Moment hierarchy for the spin-1/2 XYZ model on a modulated diamond lattice, J = (1, 0.2), η = 0.8, Δ = 0.2

Spins 1/2 with Pauli matrices X, Y, Z sit on an infinite diamond lattice with a periodic pattern of couplings. Its 3D cell has eight sites (A1 to A4, B, C1 to C3), and B(0,−1,0) is B shifted by (0,−1,0) cells. Each cell's 16 bonds form two symmetry classes:
class 1, J₁ = 1: A1–B, A2–B, A3–B(0,−1,0), A4–B (making four-arm stars)
class 2, J₂ = 0.2: A1–C1, A1–C2(1,0,1), A1–C3(1,0,0), A2–C1(0,0,−1), A2–C2, A2–C3, A3–C1, A3–C2(0,−1,1), A3–C3, A4–C1(0,1,−1), A4–C2(1,0,0), A4–C3(1,1,0) (making a connected net)
H = Σ J (XᵢXⱼ + η YᵢYⱼ + Δ ZᵢZⱼ) counts each bond once, with η = 0.8 and Δ = 0.2. Bound the ground-state energy per site, e.

Bounds and proved ranges are rounded outwards (lower ends down, upper ends up). Gaps and percentages come from the printed numbers.

Let x₁, x₂ be the means of ⟨XX⟩ over each class, y₁, y₂ those of ⟨YY⟩ over each class and z₁, z₂ those of ⟨ZZ⟩ over each class. Then e = 0.5 x₁ + 0.3 x₂ + 0.4 y₁ + 0.24 y₂ + 0.1 z₁ + 0.06 z₂. One bond splits into blocks with ZZ = −1 and 1, with levels −2, 1.6, 0, 0.4 in class 1; −0.4, 0.32, 0, 0.08 in class 2. Term by term, e ≥ −(1/2) × 2 − (3/2) × 0.4 = −1.6000.

Any state bounds e from above. These repeat a unit along the given cell vectors, perhaps with commuting or disjoint gates on top, so that interval arithmetic can evaluate them on the infinite lattice.
optimized unit | repeated by | e ≤
eight unentangled spins | (1,0,0) (0,1,0) (0,0,1) | −0.8 + 10⁻⁶
eight spins with 16 commuting gates exp(−iθSᶻSᶻ), one a bond, in local axes | (1,0,0) (0,1,0) (0,0,1) | −0.8807
one 16-site cluster | (1,1,0) (1,0,1) (0,1,1) | −0.8744
one 16-site cluster joined by four 4-site gates | (1,1,0) (1,0,1) (0,1,1) | −0.8803

The matrix ⟨P†Q⟩ over any list of operators is positive semidefinite in every state. A ground state averaged over symmetries keeps its energy, so entries can be equated under translations and 24 point operations, and many vanish or coincide by spin symmetries and time reversal. Optimizing over the remaining entries, or moments, is a semidefinite program, whose dual certificate is verified in interval arithmetic. Lists are centred on A1, B and C1, with 1 included, and reach is the sum of an operator's sites' distances from the centre, in bonds. For example, with A1, B, C1, C3(1,0,0) as sites 0 to 3, the matrix's real part includes
P \ Q | X₀ | X₁ | X₂ | iZ₀Y₂ | iZ₀Y₃
X₀ | 1 | x₁ | x₂ | y₂ | y₂
X₁ | x₁ | 1 | ⟨X₁X₂⟩ | 0 | 0
X₂ | x₂ | ⟨X₁X₂⟩ | 1 | −z₂ | 0
iZ₀Y₂ | y₂ | 0 | −z₂ | 1 | ⟨Y₂Y₃⟩
iZ₀Y₃ | y₂ | 0 | 0 | ⟨Y₂Y₃⟩ | 1

rung | operators added (how many at each centre) | moments | e ≥ | relative gap to −0.8807 | seconds
1 | X, Y, Z to reach 1 (15+15+15); H's own bond strings to reach 1 (12+12+12) | 21 | −0.9530 | 8.2% | <0.1
2 | X, Y, Z to reach 2 (51+51+51); H's own bond strings to reach 3 (48+48+48) | 315 | −0.9530 | 8.2% | 0.1
3 | other Pauli strings on bonds to reach 1 (24+24+24) | 315 | −0.9143 | 3.8% | 0.2
4 | products of spins two steps apart to reach 2 (162+162+162) | 1203 | −0.8970 | 1.9% | 1
5 | three-spin products to reach 2 (162+162+162) | 1203 | −0.8918 | 1.3% | 2
6 | X, Y, Z to reach 3 (123+123+123); other Pauli strings on bonds to reach 3 (96+96+96); three-spin products to reach 3 (486+486+486) | 3762 | −0.8870 | 0.72% | 23
Three-spin products live on connected triples.

Starting from rung 5's −0.8918, each group of operators is either dropped or extended by one shell, and the extensions' gains were used to choose rung 6:
operators | e ≥ if dropped | next reach (how many) | moments | e ≥ if extended
X, Y, Z | −0.8918 | 3 (123+123+123) | 2109 | −0.8896
H's own bond strings | −0.8925 | 5 (156+156+156) | 2997 | −0.8900
other Pauli strings on bonds | −0.8918 | 3 (96+96+96) | 1977 | −0.8895
products of spins two steps apart | −0.9054 | not run | – | –
three-spin products | −0.8970 | 3 (486+486+486) | 1977 | −0.8881
Dropping products of spins two steps apart costs most, 0.0136 or 123% of that rung's gap. Of the extensions that were run, that of three-spin products gains most, 0.0037 or 33% of that rung's gap. Adding other Pauli strings on bonds gained 0.0387 at first, but none of that is lost by dropping them now.

Rung 6 raises the −1.6000 found by hand to −0.8870, with a separate certificate that isn't printed. So −0.8870 ≤ e ≤ −0.8807, which is 0.0807 to 0.0870 below the unentangled state's −0.8. Diagonalizing 16 sites with periods (1,0,0) (0,1,1) (0,1,−1) gives an uncertified −0.8882, which the lower bound rules out for the infinite lattice. Minimizing and maximizing a mean under rung 5 and e ≤ −0.8807 bounds it too.
symmetry-averaged mean | rung 6, uncertified | best trial state | proved range
x₁ | −0.860 | −0.886 | −0.934 to −0.696
x₂ | −0.910 | −0.944 | −0.965 to −0.713
y₁ | −0.295 | −0.261 | not run
y₂ | −0.146 | −0.088 | not run
z₁ | −0.237 | −0.237 | not run
z₂ | −0.117 | −0.091 | −0.243 to −0.044
XX on A1–A2 (2 steps) | 0.868 | not run | 0.647 to 0.942
XX on A1–A3 (2 steps) | 0.864 | not run | 0.591 to 0.943
XX on A1–C3 (3 steps) | −0.895 | not run | −0.966 to −0.644
XX on A1–B(1,0,0) (3 steps) | −0.787 | not run | not run
XX on A1–A1(1,0,0) (4 steps) | 0.864 | not run | not run

At other values of Δ, rung 5 and a state with commuting gates, its repeating unit and angles chosen afresh for each row, give these bounds, beside some of the rung's uncertified means:
Δ | e ≥ | e ≤ | relative gap | z₁ | z₂ | XX on A1–A2
−0.4 | −0.8179 | −0.8138 | 0.50% | −0.13 | −0.06 | 0.96
−0.2 | −0.8370 | −0.8308 | 0.75% | −0.17 | −0.08 | 0.92
0 | −0.8617 | −0.8535 | 0.96% | −0.21 | −0.11 | 0.88
0.4 | −0.9274 | −0.9115 | 1.7% | −0.28 | −0.18 | 0.79
0.6 | −0.9692 | −0.9451 | 2.5% | −0.32 | −0.22 | 0.72
1 | −1.0887 | −1.0240 | 6.3% | −0.54 | −0.54 | 0.40